A one-dimensional mixture of three Bose gases with contact repulsion

Spinless particles fill an infinite line, with ħ = 1, total density 1 and pair potentials λc δ(x − x′). We bound the ground-state energy per particle, E, at λ = 0.02, 0.2, 1 and 5.

Species | Density | Mass | c with A | c with B | c with C
A (boson) | 0.1 | 1 | 5 | 5 | 2
B (boson) | 0.5 | 4 | 5 | 6 | 3
C (boson) | 0.4 | 1.25 | 2 | 3 | 5

Bounds on E and e(γ) are rounded outwards (lower ones down, upper ones up). Gaps come from the printed numbers.

A Lieb–Liniger gas of density n, inverse mass μ and coupling g has the energy density μn³e(γ)/2, with γ = g/(μn). Here e rises from γ at weak coupling to π²/3, and is enclosed from its integral equation, at the unrounded γ. The lowest state of any symmetry is bosonic, so this is a lower bound for any set of species that share μ and g. Split H into such pieces, where the μ's of those that hold a species add to at most its 1/mass, and the g's of those that hold a pair to at most its λc. The pieces' energies add to a lower bound.

λ | Piece | n | μ | g | γ | e(γ) ≥ | Energy
0.02 | ABC | 1 | 0.11 | 0.04 | 0.364 | 0.2790 | 0.01535
0.02 | AB | 0.6 | 0.091 | 0.06 | 1.10 | 0.6866 | 0.00675
0.02 | BC | 0.9 | 0.049 | 0.02 | 0.454 | 0.3370 | 0.00602
0.02 | C | 0.4 | 0.641 | 0.04 | 0.156 | 0.1314 | 0.00270
So E ≥ 0.0308.
0.2 | ABC | 1 | 0.14 | 0.4 | 2.86 | 1.313 | 0.0919
0.2 | AB | 0.6 | 0.047 | 0.588 | 20.9 | 2.743 | 0.0139
0.2 | BC | 0.9 | 0.059 | 0.2 | 3.77 | 1.535 | 0.0330
0.2 | A | 0.1 | 0.813 | 0.012 | 0.148 | 0.1249 | 0.0001
0.2 | B | 0.5 | 0.004 | 0.012 | 6.00 | 1.918 | 0.0005
0.2 | C | 0.4 | 0.601 | 0.4 | 1.66 | 0.9272 | 0.0178
So E ≥ 0.157. Unused coupling: AB 0.012.
1 | ABC | 1 | 0.19 | 2 | 10.5 | 2.346 | 0.2229
1 | BC | 0.9 | 0.057 | 1 | 19.5 | 2.711 | 0.0563
1 | A | 0.1 | 0.81 | 3 | 37.0 | 2.962 | 0.0012
1 | B | 0.5 | 0.003 | 3 | 2000 | 3.283 | 0.0006
1 | C | 0.4 | 0.553 | 2 | 9.04 | 2.238 | 0.0396
So E ≥ 0.320. Unused coupling: AB 3.
5 | ABC | 1 | 0.25 | 6.9 | 27.6 | 2.862 | 0.3578
5 | AC | 0.5 | 0.55 | 3.1 | 11.3 | 2.393 | 0.0823
5 | A | 0.1 | 0.2 | 15 | 750 | 3.272 | 0.0003
So E ≥ 0.440. Unused coupling: AB 18.1, BB 23.1, BC 8.1, CC 15.

From above, a group of species shares one Lieb–Liniger wavefunction, with μ averaged over its particles and g over its pairs. Groups that overlap are independent, and add the mean field λc n n′ for each two of their species. Separate domains divide the line; n is then the density inside one, and its energy is weighted by its share.

λ | Group | Domain (share) | n | μ | g | γ | e(γ) ≤ | Energy
0.02 | AB | 1 (1) | 0.6 | 0.375 | 41/360 | 0.506 | 0.3698 | 0.01498
0.02 | C | 1 (1) | 0.4 | 0.8 | 0.1 | 0.313 | 0.2447 | 0.00626
Mean field adds 0.01360, so E ≤ 0.0349.
0.2 | A | 1 (0.49) | 10/49 | 1 | 1 | 4.90 | 1.753 | 0.0037
0.2 | C | 1 (0.49) | 40/49 | 0.8 | 1 | 1.53 | 0.8751 | 0.0933
0.2 | B | 2 (0.51) | 50/51 | 0.25 | 1.2 | 4.90 | 1.752 | 0.1052
Mean field adds 0.0327, so E ≤ 0.235.
1 | AC | 1 (0.55) | 10/11 | 0.84 | 4.04 | 5.29 | 1.816 | 0.3152
1 | B | 2 (0.45) | 10/9 | 0.25 | 6 | 21.6 | 2.761 | 0.2130
So E ≤ 0.529.
5 | AC | 1 (0.59) | 50/59 | 0.84 | 20.2 | 28.4 | 2.874 | 0.4335
5 | B | 2 (0.41) | 50/41 | 0.25 | 30 | 98.4 | 3.161 | 0.2938
So E ≤ 0.728.

Method | λ = 0.02 | λ = 0.2 | λ = 1 | λ = 5
E ≥, pieces of one species (0.02 s per λ) | 0.0162 | 0.072 | 0.115 | 0.132
E ≥, pieces of up to two species (0.06 s) | 0.0292 | 0.149 | 0.299 | 0.384
E ≥, pieces of up to three species (0.06 s) | 0.0308 | 0.157 | 0.320 | 0.440
E ≤, all independent | 0.0349 | 0.259 | 1.046 | 4.783
E ≤, one group | 0.0355 | 0.240 | 0.578 | 0.811
E ≤, all apart | 0.0436 | 0.261 | 0.557 | 0.738
E ≤, best grouping | 0.0349 | 0.235 | 0.529 | 0.728
best gap/upper bound | 12% | 33% | 40% | 40%